Bound states of a waveguide link with two leads

· · · · A B C
· · D · · E ·
← F G H I J K
· L M N O · ·
· P Q · R → ·
· S T · · · ·

The lettered columns are 3, 5, 3, 5, 5 and 4 wide, and the rows, from the top, 3, 4, 4, 3, 3 and 5 high. Each arrow continues its row or column to infinity. With hard walls, bound the eigenvalues λₙ of −∇² below the continuum.

Bounds are rounded outwards (lower ones down, upper ones up). Gaps and binding energies come from the printed numbers.

The leads are 3 and 4 wide, so the continuum's edge is π²/16 = 0.6168503. Cutting off the leads and separating these pieces, with Neumann conditions on all sides that aren't entirely wall, can only lower any level that lies below the edge:

piece | size | hard on | levels/π²
A | 5×3 | left, bottom, top | too high: (1/10)² + (1/3)² = 109/900
BEJ | 5×11 | bottom, top | 0 + (1/11)² = 1/121; 0 + (2/11)² = 4/121; (1/5)² + (1/11)² = 146/3025; too high: (1/5)² + (2/11)² = 221/3025
C | 4×3 | right, bottom, top | too high: (1/8)² + (1/3)² = 73/576
D | 5×4 | left, right, top | (1/5)² + (1/8)² = 89/1600; too high: (2/5)² + (1/8)² = 281/1600
FGLM | 8×7 | no side | 0 + 0 = 0; (1/8)² + 0 = 1/64; 0 + (1/7)² = 1/49; (1/8)² + (1/7)² = 113/3136; too high: (1/4)² + 0 = 1/16
HN | 3×7 | bottom, top | 0 + (1/7)² = 1/49; too high: 0 + (2/7)² = 4/49
IOR | 5×10 | bottom, top | 0 + (1/10)² = 1/100; 0 + (1/5)² = 1/25; (1/5)² + (1/10)² = 1/20; too high: (1/5)² + (1/5)² = 2/25
K | 4×4 | right, bottom, top | too high: (1/8)² + (1/4)² = 5/64
PQST | 8×8 | left, right, bottom | (1/8)² + (1/16)² = 5/256; (1/8)² + (3/16)² = 13/256; too high: (1/4)² + (1/16)² = 17/256

With 14 values below 1/16, at most 14 levels lie there. Hard walls around BEJ (5×11, with 146/3025), FGLMPQST (8×15, with 289/14400, 481/14400 and 89/1600) and HINO (8×7, with 113/3136) prove at least five.

Cut each lead off. A hard wall at the cut raises the levels. A Robin wall with the coefficient κ = √(t − ε), where t is that lead's threshold, can only lower any level that lies below the energy ε. With ε at the edge, finite elements (Lehmann–Goerisch from below, Ritz from above) bracket the count:

lead kept, in widths | Robin levels ≥ | hard levels ≤ | count | time
0 | 0.1493, 0.2442, 0.2900, 0.3910, 0.4268, 0.4606, 0.5613, 0.5819, 0.6271 | 0.1554, 0.2450, 0.2996, 0.3944, 0.4420, 0.4894, 0.5659, 0.6364 | 7 to 8 | 0.7 s
1/2 | 0.1526, 0.2444, 0.2947, 0.3930, 0.4356, 0.4694, 0.5624, 0.5896, 0.6280 | 0.1530, 0.2446, 0.2956, 0.3935, 0.4377, 0.4753, 0.5636, 0.6075, 0.6314 | 8 | 0.7 s
3/2 | 0.1527, 0.2444, 0.2950, 0.3932, 0.4365, 0.4719, 0.5628, 0.5930, 0.6277 | 0.1528, 0.2445, 0.2952, 0.3933, 0.4367, 0.4723, 0.5631, 0.5974, 0.6290 | 8 | 0.9 s

Putting ε at each level gives the lower bounds below, and trial tails that decay at the rate κ give the upper ones. Binding is the edge minus the upper bound.

n | widest lead's κ | lower | upper | binding/edge | gap/binding
1 | 0.6811 | 0.152772 | 0.152774 | 75.2% | 0.00043%
2 | 0.6101 | 0.244468 | 0.244471 | 60.4% | 0.00081%
3 | 0.5671 | 0.295107 | 0.295111 | 52.2% | 0.0012%
4 | 0.4728 | 0.393244 | 0.393260 | 36.2% | 0.0072%
5 | 0.4244 | 0.436614 | 0.436628 | 29.2% | 0.0078%
6 | 0.3803 | 0.472109 | 0.472119 | 23.5% | 0.0069%
7 | 0.2321 | 0.562945 | 0.562954 | 8.74% | 0.017%
8 | 0.1482 | 0.594871 | 0.594877 | 3.56% | 0.027%

So exactly eight levels lie below the edge. The maps give the trial probabilities in percent (uncertified), with the sign of ψ, or ± where both signs matter.

n = 1, with under 1% in the leads:
 ·  ·  · <1 <1 <1
 ·  1  ·  · <1  ·
 4 26  6  2 <1 <1
 6 28  4  1  ·  ·
 4 13  · <1  ·  ·
 1  4  ·  ·  ·  ·

n = 2, with under 1% in the leads:
  ·   ·   ·  <1  <1  <1
  ·  <1   ·   ·  <1   ·
 <1  −6 −12 −14  −1  <1
 +2  ±4  −7 −12   ·   ·
 +6 +15   ·  −1   ·   ·
 +5 +15   ·   ·   ·   ·

n = 3, with under 1% in the leads:
  ·   ·   ·  <1  <1  <1
  ·  +2   ·   ·  <1   ·
 +5 +17  −3 −16  −2  <1
 +1  +4  −3 −15   ·   ·
 −2  −7   ·  −2   ·   ·
 −6 −15   ·   ·   ·   ·

n = 4, with under 1% in the leads:
  ·   ·   ·  <1  +6  <1
  ·  <1   ·   · +36   ·
 +1  ±2  −2  +4 +42  +3
 +1  ±1  −1  <1   ·   ·
 <1  <1   ·  <1   ·   ·
 <1  −1   ·   ·   ·   ·

n = 5, with 1% in the leads:
  ·   ·   ·  <1  +1  <1
  ·  +5   ·   ·  +4   ·
 −5 ±17  +6  −4  +2  <1
−10 ±10  +1  −9   ·   ·
 −2  ±3   ·  −3   ·   ·
 +4 +13   ·   ·   ·   ·

n = 6, with 2% in the leads:
  ·   ·   ·  <1  +1  <1
  ·  −8   ·   ·  +2   ·
−13 ±19  +3  −3  <1  <1
 ±1 +17  +5  −5   ·   ·
 <1  +6   ·  −2   ·   ·
 −4  −9   ·   ·   ·   ·

n = 7, with 1% in the leads:
  ·   ·   ·  +1 +33  +1
  ·  <1   ·   · +27   ·
 +1  <1  <1  −5 −22  −3
 <1  <1  +1  +3   ·   ·
 <1  <1   ·  +2   ·   ·
 <1  <1   ·   ·   ·   ·

n = 8, with 14% in the leads:
  ·   ·   ·  <1  <1  <1
  · −13   ·   ·  <1   ·
+13  ±8  +8  ±4  <1  <1
 +3  ±2  +2 −12   ·   ·
 <1  −4   · −12   ·   ·
 +2  +3   ·   ·   ·   ·